The anatomy of a DQG certificate for N₂HO₂, (7e, 7o)

The model geometry is planar Cs, with these bond lengths in Å: N1–N2 1.24; N2–O1 1.27; N2–O2 1.25; N1–H 1.02. Angles: O1–N2–N1 123°, O2–N2–N1 130°, H–N1–N2 107°. Dihedral: O1–N2–N1–H 180°. H is the Coulomb Hamiltonian of 7 electrons in the 7 natural orbitals of a ²A′ CASSCF/cc-pVDZ solution, with 12 inner orbitals (9 a′, 3 a″) kept full. This finite model is defined by its integrals in double precision, and its lower bounds say nothing about the continuum.

Orbitals (Cs labels; main atomic weights; outer means beyond the valence shells):
1 (a′): mixed; O2 2p 73%, N2 2p 12%
2 (a′): σ(N1–H); N1 2p 42%, H 1s 27%, N1 2s 10%
3 (a′): σ(N2–O1); O1 2p 48%, N2 2p 24%
4 (a′): O1 2p
5 (a′): σ*(N2–O1); O1 2p 34%, N2 2p 30%, N2 2s 16%
6 (a′): σ*(N1–H); H 1s 53%, N1 2p 25%
7 (a″): outer

The determinant Φ with occupations |2221000⟩ and unpaired spins up lies at −259.0006 hartree. E is H's lowest doublet eigenvalue, in millihartree (mEh) from there, and −E will be called the correlation energy. Which spin and symmetry blocks of the D, Q and G conditions carry the lower bound, and which squares hold its slack?

Energy bounds are rounded outwards (lower ones down, upper ones up). The gaps and percentages that follow come from the printed numbers, except the channels' shares in Φ and Ψ, which are rounded to add up to 100%.

⟨H⟩ is linear in the one- and two-electron density matrices (the moments), so its minimum under conditions that every state obeys is a lower bound, here certified in interval arithmetic. The minimizing moments are called the optimum. With annihilators a, occupations n = a†a and their total N, ⟨B†B⟩ ≥ 0 for any linear combination B of monomials aa (D), a†a† (Q) or a†a (G). For aaa (T1) or a†aa (T2), the three-electron terms cancel in ⟨B†B + BB†⟩ ≥ 0. T2′ is ⟨B†B + CC†⟩ ≥ 0, where C is of type a†aa and B adds single annihilators to it. The moments are averaged over the doublet (Φ's and Ψ's below, too), and obey the sum rules ⟨S²⟩ = 3/4 and ⟨X(N − 7)⟩ = 0 for X = 1 or a†a. So the 7 electrons form 15/2 singlet and 27/2 triplet pairs, as do the 7 holes. The singlet operators are P(p,q) = (a_p↑a_q↓ + a_q↑a_p↓)/√2, P(p,p) = a_p↑a_p↓ and C(p,q) = (a†_p↑a_q↑ + a†_p↓a_q↓)/√2, and the triplets are represented by R(p,q) = a_p↑a_q↑ and M(p,q) = a†_p↑a_q↓. Each condition thus splits into a singlet and a triplet channel, which are matrices with a row for each operator.

Full CI (420 ²A′ functions) gives a state Ψ with the leading weights |2221000⟩ 0.977, |2201200⟩ 0.0073, |2021020⟩ 0.0048, |2111020⟩ 0.0023, |2111200⟩ 0.0019, |1212100⟩ 0.0017 and occupations 1.998, 1.981, 1.975, 1.002, 0.024, 0.017, 0.002. Ψ proves E ≤ −49.8909 and is numerically exact, so a lower bound's gap to that is its own slack. DQG gives E ≥ −53.26 in 0.2 s, a gap of 3.3691 mEh, or 6.8% of the correlation energy.

The multipliers found write H − L = Σ w B†B, with L the bound and w ≥ 0 in mEh, up to the sum rules and the spin average. So in Φ the squares add up to −L = 53.26 mEh. These are the largest, with the leading terms of each normalized B (all such details are uncertified).
block | terms of B that annihilate Φ | its other terms | w | ⟨B†B⟩ in Φ | product
G singlet A′ | 0.77 C(3,5) + 0.41 C(2,5) − 0.25 C(3,6) + … | −0.17 C(4,4) + 0.12 C(3,3) + 0.09 C(5,3) + 0.05 C(4,1) − 0.05 C(2,2) + … | 1201 | 0.012 | 14.4
G triplet A′ | 0.83 M(3,5) + 0.34 M(2,5) + 0.30 M(1,5) + … | −0.08 M(5,3) + 0.05 M(4,4) − 0.04 M(5,2) + 0.02 M(6,3) + … | 1034 | 0.010 | 10.3
G singlet A′ | 0.88 C(2,6) − 0.35 C(3,6) − 0.23 C(3,5) + … | 0.08 C(6,2) + 0.05 C(2,2) − 0.05 C(3,3) − 0.04 C(6,3) + 0.03 C(4,4) + … | 932 | 0.0083 | 7.74
Q singlet A′ | 0.84 P†(2,2) − 0.50 P†(2,3) + 0.16 P†(3,3) + … | 0.09 P†(6,6) + 0.04 P†(7,7) + 0.02 P†(5,6) + 0.02 P†(5,5) + … | 505 | 0.0098 | 4.95
That is 70% of the sum.

In Ψ they add up to the gap, and the bound would be exact if every B annihilated Ψ. These are the largest there.
block | terms of B that annihilate Φ | its other terms | w | ⟨B†B⟩ in Ψ | product
G triplet A′ | 0.83 M(3,5) + 0.34 M(2,5) + 0.30 M(1,5) + … | −0.08 M(5,3) + 0.05 M(4,4) − 0.04 M(5,2) + 0.02 M(6,3) + … | 1034 | 0.00049 | 0.507
G triplet A′ | 0.63 M(5,5) − 0.47 M(1,5) + 0.44 M(3,3) + … | 0.02 M(4,3) + … | 545 | 0.00071 | 0.387
G singlet A′ | 0.44 C(7,7) + 0.42 C(6,6) − 0.34 C(5,5) + … | 0.32 C(2,2) − 0.21 C(3,3) − 0.18 C(4,4) + … | 1933 | 0.00015 | 0.290
G singlet A′ | 0.65 C(1,5) + 0.43 C(4,5) + 0.41 C(1,3) + … | −0.06 C(4,3) − 0.05 C(3,3) + 0.03 C(1,1) + 0.02 C(2,2) − 0.02 C(5,4) + … | 204 | 0.0013 | 0.265
That is 43% of the sum.

Each channel's share of those two sums, over all its squares before rounding, and the bound without it:
channel | rows | in Φ | in Ψ | E ≥ without it | factor on the gap
D singlet | 28 | 10% | 3% | −55.31 | ×1.61
D triplet | 21 | < 1% | 1% | −53.29 | ×1.01
Q singlet | 28 | 12% | 14% | −68.20 | ×5.43
Q triplet | 21 | < 1% | 5% | −53.55 | ×1.09
G singlet | 49 | 50% | 34% | −151.0 | ×30.0
G triplet | 49 | 28% | 43% | −59.64 | ×2.89

Without the G singlet, the optimum violates G, for example on orbitals 3 [σ(N2–O1)], 5 [σ*(N2–O1)] and 6 [σ*(N1–H)]. Take B₁ = a†₃↑a₆↑ and B₂ = a†₅↑a₆↑.
rounded mean of | Ψ | optimum
B₁†B₁ = (1−n₃↑)n₆↑ = n₆↑ − n₃↑n₆↑ | 0.002 | 0.033
B₂†B₂ = (1−n₅↑)n₆↑ = n₆↑ − n₅↑n₆↑ | 0.008 | 0.014
B₁†B₂ = −n₆↑a†₅↑a₃↑ | 0.000 | 0.040
In the last column the cross term's size exceeds the Cauchy–Schwarz limit √(0.033×0.014) = 0.021. For B = B₁ − B₂, ⟨B†B⟩ = 0.033 + 0.014 − 2×0.040 = −0.033, against 0.010 in Ψ.

Without the Q singlet, the optimum violates Q, for example on orbitals 1 [mixed] and 4 [O1 2p]. Take B₁ = a†₁↑a†₁↓ and B₂ = a†₄↑a†₄↓.
rounded mean of | Ψ | optimum
B₁†B₁ = (1−n₁↑)(1−n₁↓) = 1 − n₁↑ − n₁↓ + n₁↑n₁↓ | 0.000 | −0.019
B₂†B₂ = (1−n₄↑)(1−n₄↓) = 1 − n₄↑ − n₄↓ + n₄↑n₄↓ | 0.000 | −0.023
B₁†B₂ = a₁↓a₁↑a†₄↑a†₄↓ = a†₄↑a†₄↓a₁↓a₁↑ | 0.000 | −0.093
The last column's −0.023 for B₂ is already impossible, and the cross term makes it worse. For B = B₁ + B₂, ⟨B†B⟩ = −0.019 − 0.023 − 2×0.093 = −0.228, against 0.000 in Ψ.

Without the G triplet, the optimum violates G, for example on orbitals 3 [σ(N2–O1)], 4 [O1 2p] and 5 [σ*(N2–O1)]. Take B₁ = a†₅↑a₃↓, B₂ = a†₄↑a₄↓ and B₃ = a†₃↑a₅↓.
rounded mean of | Ψ | optimum
B₁†B₁ = n₃↓(1−n₅↑) = n₃↓ − n₃↓n₅↑ | 0.9846 | 0.9839
B₂†B₂ = (1−n₄↑)n₄↓ = n₄↓ − n₄↑n₄↓ | 0.4988 | 0.4968
B₃†B₃ = (1−n₃↑)n₅↓ = n₅↓ − n₃↑n₅↓ | 0.0092 | 0.0085
B₁†B₂ = a†₃↓a₅↑a†₄↑a₄↓ = −a†₃↓a†₄↑a₅↑a₄↓ | −0.0146 | −0.0446
B₁†B₃ = a†₃↓a₅↑a†₃↑a₅↓ = −a†₃↑a†₃↓a₅↓a₅↑ | 0.0852 | 0.0941
B₂†B₃ = a†₄↓a₄↑a†₃↑a₅↓ = −a†₃↑a†₄↓a₅↓a₄↑ | −0.0146 | −0.0446
For B = B₁ − B₂ − 9B₃, the last column gives ⟨B†B⟩ = 0.9839 + 0.4968 + 81×0.0085 + 2×0.0446 − 18×0.0941 − 18×0.0446 = −0.2382, against 0.4614 in Ψ.

Without the D singlet, the optimum violates D, for example on orbitals 4 [O1 2p] and 5 [σ*(N2–O1)]. Take B₁ = a₅↓a₅↑ and B₂ = a₄↓a₄↑.
rounded mean of | Ψ | optimum
B₁†B₁ = n₅↑n₅↓ | 0.010 | 0.012
B₂†B₂ = n₄↑n₄↓ | 0.002 | 0.005
B₁†B₂ = a†₅↑a†₅↓a₄↓a₄↑ | 0.000 | −0.030
In the last column the cross term's size exceeds the Cauchy–Schwarz limit √(0.012×0.005) = 0.008. For B = B₁ + B₂, ⟨B†B⟩ = 0.012 + 0.005 − 2×0.030 = −0.043, against 0.012 in Ψ.

Without the Q triplet, the optimum violates Q, for example on orbitals 1 [mixed] and 4 [O1 2p]. For B = a†₁↑a†₄↑, B†B = (1−n₁↑)(1−n₄↑) = 1 − n₁↑ − n₄↑ + n₁↑n₄↑ has the mean 0.0001 in Ψ, but −0.0005 in that optimum.

Dropping a single symmetry block of G gives these lower bounds, and factors on the gap.
symmetry | rows | singlet | triplet
A′ | 37 | −151.0 (×30.0) | −59.33 (×2.80)
A″ | 12 | −53.27 (×1.00) | −53.29 (×1.01)

Adding three-index channels to DQG, one at a time:
added | rows | E ≥ | gap closed | seconds
T1 doublet | 112 | −51.204 | 61% | 0.4
T1 quartet | 35 | −53.05 | 6.2% | 0.2
T2′ doublet | 350 | −49.9381 | 99% | 2.2
T2′ quartet | 147 | −51.013 | 67% | 0.4
all four | 644 | −49.9379 | 99% | 2.9